Quantum bond vibrations in a C₁₂H₈⁺ skeleton with two four-membered rings and one six-membered ring

In a Su–Schrieffer–Heeger model without Coulomb terms, 11 π electrons in all, each of spin ½, move on 12 carbon atoms, bonded along 1–2–3–4–5–6–7–8–9–10–11–12–9, 3–10, 4–7. The one-electron matrix h has −t on each of the 14 bonds, and each t is the coordinate of its own untruncated oscillator, with the potential (t − 1)²/κ and the quantum ω. In units of an unstrained bond's hopping, κ = 0.5 and ω = 0.1. Enclose the ground energy E, counted from the free oscillators' zero-point energy.

Bounds are rounded outwards (lower ones down, upper ones up), and both terms of a bond's energy are rounded so as to lower it. The tables' gaps come from the printed numbers.

At t = 1, det(x + h) = x²(x − 2)(x + 2)(x⁸ − 10x⁶ + 26x⁴ − 20x² + 4). The occupied Hückel levels are −2.534, −2.000, −1.566, −0.903, −0.558, 0, the last singly, which give −15.122. A Lewis structure that doubles 1–2, 3–4, 5–6, 7–8, 9–12, at t = 1.5, gives E ≤ −5·2.5 = −12.5.

At any geometry the electrons' energy is at least −tr|X| − μ, with X = h − μ, and tr|X| ≤ tr(A + XA⁻¹X)/2 for every matrix A > 0. That is quadratic in the t's, so H lies above a set of softened harmonic oscillators. For μ = 0 and a diagonal A, each atom adds −A/2. A bond gains −ct², with c the mean of 1/A on its two atoms, and its ground energy is −c/(1 − κc) + (ω/2)(√(1 − κc) − 1).
A = 2, as in McClelland's bound, gives E ≥ −12·1 − 14(0.6667 + 0.0067) = −21.4276. Better, take A = 1.4 on the one atom with one bond, 1.9 on the six atoms with two bonds and 2.3 on the five atoms with three bonds:
one bond of type 1–2: c = 165/266, 1 − κc = 367/532, energy −0.8992 − 0.0085
two bonds of type 2–2: c = 10/19, 1 − κc = 14/19, energy −0.7143 − 0.0071
seven bonds of type 2–3: c = 210/437, 1 − κc = 332/437, energy −0.6326 − 0.0065
four bonds of type 3–3: c = 10/23, 1 − κc = 18/23, energy −0.5556 − 0.0058
So E ≥ −(1·1.4 + 6·1.9 + 5·2.3)/2 − 1·0.9077 − 2·0.7214 − 7·0.6391 − 4·0.5614 = −21.2198.

From above, relaxing the bonds to t = 1 + κp, with p the bond order, moves the levels to −3.18, −2.47, −2.03, −1.24, −0.89, −0.19, at an elastic cost of 2.366. From the unrounded levels, that determinant gives E ≤ −17.457, and mixing in states with one phonon and one electron–hole pair gives E ≤ −17.499 (30 ms). The tables give upper minus lower bound relative to the upper bound's gain over Hückel, here 2.377. The choice A = |X|, with μ at the Fermi level, makes the inequality exact at one geometry, but here μ lies on the half-filled level, so |X| is singular. The first two rows are worked above, and the last bound is a separate certificate with a full matrix A.
A | E ≥ | gap
a number | −21.4276 | 165%
by number of bonds | −21.2198 | 157%
optimized (30 ms) | −17.845 | 15%

The optimized A leaves frequencies of 0.23, 0.23, 0.61, 0.63, 0.64, 0.65, 0.65, 0.67, 0.75, 0.82, 0.84, 0.87, 0.89, 0.89 times ω. Against the determinant it loses 0.388, 40% of that in the potential's minimum and 60% in zero-point energy, while the phonon admixture gains 0.042. Uncertified:
bonds | relaxed t | mean t in the lower bound
1–2 | 1.46 | 1.46
2–3 | 1.18 | 1.19
3–4, 3–10 | 1.30 | 1.30
4–5, 10–11 | 1.14 | 1.18
4–7, 9–10 | 1.25 | 1.21
5–6, 11–12 | 1.41 | 1.37
6–7, 9–12 | 1.13 | 1.17
7–8, 8–9 | 1.33 | 1.32

one change | range of relaxed t | E ≥, optimized A | E ≤ | gap
ω = 0.03 | as above | −17.675 | −17.470 | 8.7%
ω = 0.3 | as above | −18.256 | −17.568 | 28%
ω = 0.5 | as above | −18.608 | −17.625 | 39%
ω = 1 | as above | −19.376 | −17.735 | 63%
κ = 0.1 | 1.03 to 1.09 | −15.733 | −15.594 | 29%
κ = 0.2 | 1.06 to 1.18 | −16.268 | −16.068 | 21%
κ = 0.3 | 1.08 to 1.28 | −16.795 | −16.543 | 18%
κ = 1.2 | 1.29 to 2.14 | −21.600 | −20.887 | 12%
κ = 1.5 | 1.34 to 2.44 | −23.247 | −22.355 | 12%